The ground-state spin of spins 3/2 on an 8-site fragment of the face-centred cubic lattice

All 8 sites have spin s = 3/2. H = Σ J Sᵢ·Sⱼ over 12 bonds:
J = 1 on 1–2, 1–5, 1–6, 2–3, 2–4, 2–5, 2–6, 3–6, 5–6, 5–7, 5–8, 6–7
Without diagonalizing, which total spin from 0 to 12 has the least energy E(S)? M is the total Sᶻ.

Bounds are rounded outwards (lower ones down, upper ones up). Differences and the percentage come from the printed bounds.

Lieb–Mattis fails on the loop 1–2–5–1, with its 3 antiferromagnetic bonds. A best collinear state turns 2, 5, 6 down and frustrates 2–5, 2–6, 5–6, for an energy −27 + 2×6.75 = −13.5 and |M| = 3. Others tie with it at |M| = 0.

S(A) sums the spins on the sites A, and a ⊗ b → c gives the sizes of two spins and of their sum. In a coupled state Sᵢ acts as gᵢS(A) (projection theorem), with g = 1 at first. Joining A to B adds the energy K times the product S(A)·S(B), where K = Σ J gᵢgⱼ over the bonds between them:
  Align S(1,7) to 3: g = 1/2.
  Align S(3,4) to 3: g = 1/2.
  S(1,7) with S₆, 3 ⊗ 3/2 → 3/2: product (3.75 − 12 − 3.75)/2 = −6, K = 2×1×(1/2) = 1, energy −6; g scales by (12 − 6)/3.75 = 8/5 and −3/5.
  S(1,6,7) with S₈, 3/2 ⊗ 3/2 → 3: product (12 − 3.75 − 3.75)/2 = 2.25, K = 0, energy 0; g scales by 1/2 and 1/2.
  S₂ with S(3,4), 3/2 ⊗ 3 → 3/2: product (3.75 − 3.75 − 12)/2 = −6, K = 2×1×(1/2) = 1, energy −6; g scales by (3.75 − 6)/3.75 = −3/5 and 8/5.
  S(1,6,7,8) with S₅, 3 ⊗ 3/2 → 3/2: product (3.75 − 12 − 3.75)/2 = −6, K = 2×1×(2/5) + 1×(−3/10) + 1×(1/2) = 1, energy −6; g scales by (12 − 6)/3.75 = 8/5 and −3/5.
  S(1,5,6,7,8) with S(2,3,4), 3/2 ⊗ 3/2 → 3: product (12 − 3.75 − 3.75)/2 = 2.25, K = 1×(−3/5)×(16/25) + 1×(−3/5)×(−3/5) + 1×(−3/5)×(−12/25) + 1×(−12/25)×(4/5) = −0.12, energy −0.27.
So min E ≤ −3×6 − 0.27 = −18.27, with S = 3. A matrix-product state certifies E(3) ≤ −20.145. Any sector with a lower bound above that is out.

Split H − 4.4M into solvable pieces, whose minima add up to a lower bound. M′ is a piece's own M:
  0.2 S₂·S₅ is least at 3/2 ⊗ 3/2 → 0: 0.2×(−3.75) = −0.75
  0.2 S₂·S(1,4) − 0.7M′ is least at 3/2 ⊗ 3 → 5/2: 0.2×(−3.5) − 0.7×(5/2) = −2.45; likewise S₅·S(1,8)
  0.8 S₂·S(3,4) − 2M′ is least at 3/2 ⊗ 3 → 3/2: 0.8×(−6) − 2×(3/2) = −7.8; likewise S₅·S(7,8)
  0.1 S₆·S(1,3) − 0.3M′ is least at 3/2 ⊗ 3 → 5/2: 0.1×(−3.5) − 0.3×(5/2) = −1.1; likewise S₆·S(1,7)
  0.7 S₆·S(3,7) − 1.8M′ is least at 3/2 ⊗ 3 → 5/2: 0.7×(−3.5) − 1.8×(5/2) = −6.95
  0.1 S(2,3,6)² − 0.3M′ is least at spin 1/2: 0.1×0.75 − 0.3×(1/2) = −0.075; likewise S(5,6,7)²
  0.4 S(1,2,5,6)² − 1.4M′ is least at spin 1: 0.4×2 − 1.4×1 = −0.6
Bonds in several pieces get their full J: 0.8 + 0.2 = 1 on 1–2, 2–3, 2–4, 2–5, 2–6; 0.8 + 2×0.1 = 1 on 1–6; 0.7 + 0.2 + 0.1 = 1 on 3–6 (and bonds equivalent by symmetry). The pieces' fields total 1.4 + 2×0.7 + 2×0.3 = 3.4 on 1; 2 + 1.4 + 0.7 + 0.3 = 4.4 on 2, 5; 2 + 1.8 + 2×0.3 = 4.4 on 3, 7; 2 + 0.7 = 2.7 on 4, 8; 1.8 + 1.4 + 4×0.3 = 4.4 on 6. The field missing on single spins costs at most 1×(3/2) + 2×1.7×(3/2) = 6.6. Subtract the squares' s(s+1) terms, 8.25. The sum is −0.75 − 2×2.45 − 2×7.8 − 2×1.1 − 6.95 − 2×0.075 − 0.6 − 6.6 − 8.25 = −46, so at M = S, E(S) ≥ −46 + 4.4S. That reaches −20.145 at S ≈ 5.88, and excludes S ≥ 6.

A moment bound minimizes ⟨H⟩ requiring only ⟨O†O⟩ ≥ 0 for spin polynomials O of a given degree (at degree 3, scalars and vectors on connected sites), and that S² acts as S(S+1) in the moments used. Optimality adds two facts about a sector's lowest state: ⟨[H, Sᵢ·Sⱼ×Sₖ]⟩ = 0, and ⟨[O, [H, O]]⟩ ≥ 0 for O = Σ c Sᵢ·Sⱼ. Certified bounds on E(S) (costs are for S = 3), with a dash where one wasn't run:
S | multiplets | degree 1 (16 moments, <0.1 s) ≥ | degree 2 (230, 0.1 s) ≥ | + optimality (230, 0.2 s) ≥ | + degree 3 (1011, 1 s) ≥ | trial ≤
0 | 364 | −24.647 | −19.316 | – | – | –
1 | 1000 | −25.858 | −20.043 | – | – | –
2 | 1400 | −26.325 | −20.455 | −20.403 | −20.166 | −20.116
3 | 1505 | −26.395 | −20.522 | −20.453 | −20.187 | −20.145
4 | 1351 | −25.961 | −19.601 | −19.542 | −19.302 | −19.271
5 | 1044 | −24.757 | −17.580 | – | – | –
The spins not listed are already excluded.

Degree 1 removes none; degree 2 removes S = 0, 1, 4 and 5; optimality removes none; degree 3 removes none. E(3) is enclosed to 0.042 (0.21% of 20.145). The bounds don't decide between S = 2 and 3. The trial energy for S = 2 is 0.029 above that for 3, and E(2) is enclosed to 0.05.

Uncertified mean ⟨Sᶻᵢ⟩ at M = S = 3 in the last relaxation (trial state in brackets): 1.25 (1.25) on {1}, −0.53 (−0.54) on {2,5}, 1.09 (1.09) on {3,7}, 0.80 (0.81) on {4,8}, −0.97 (−0.98) on {6}. Over all sites they add up to M, apart from rounding.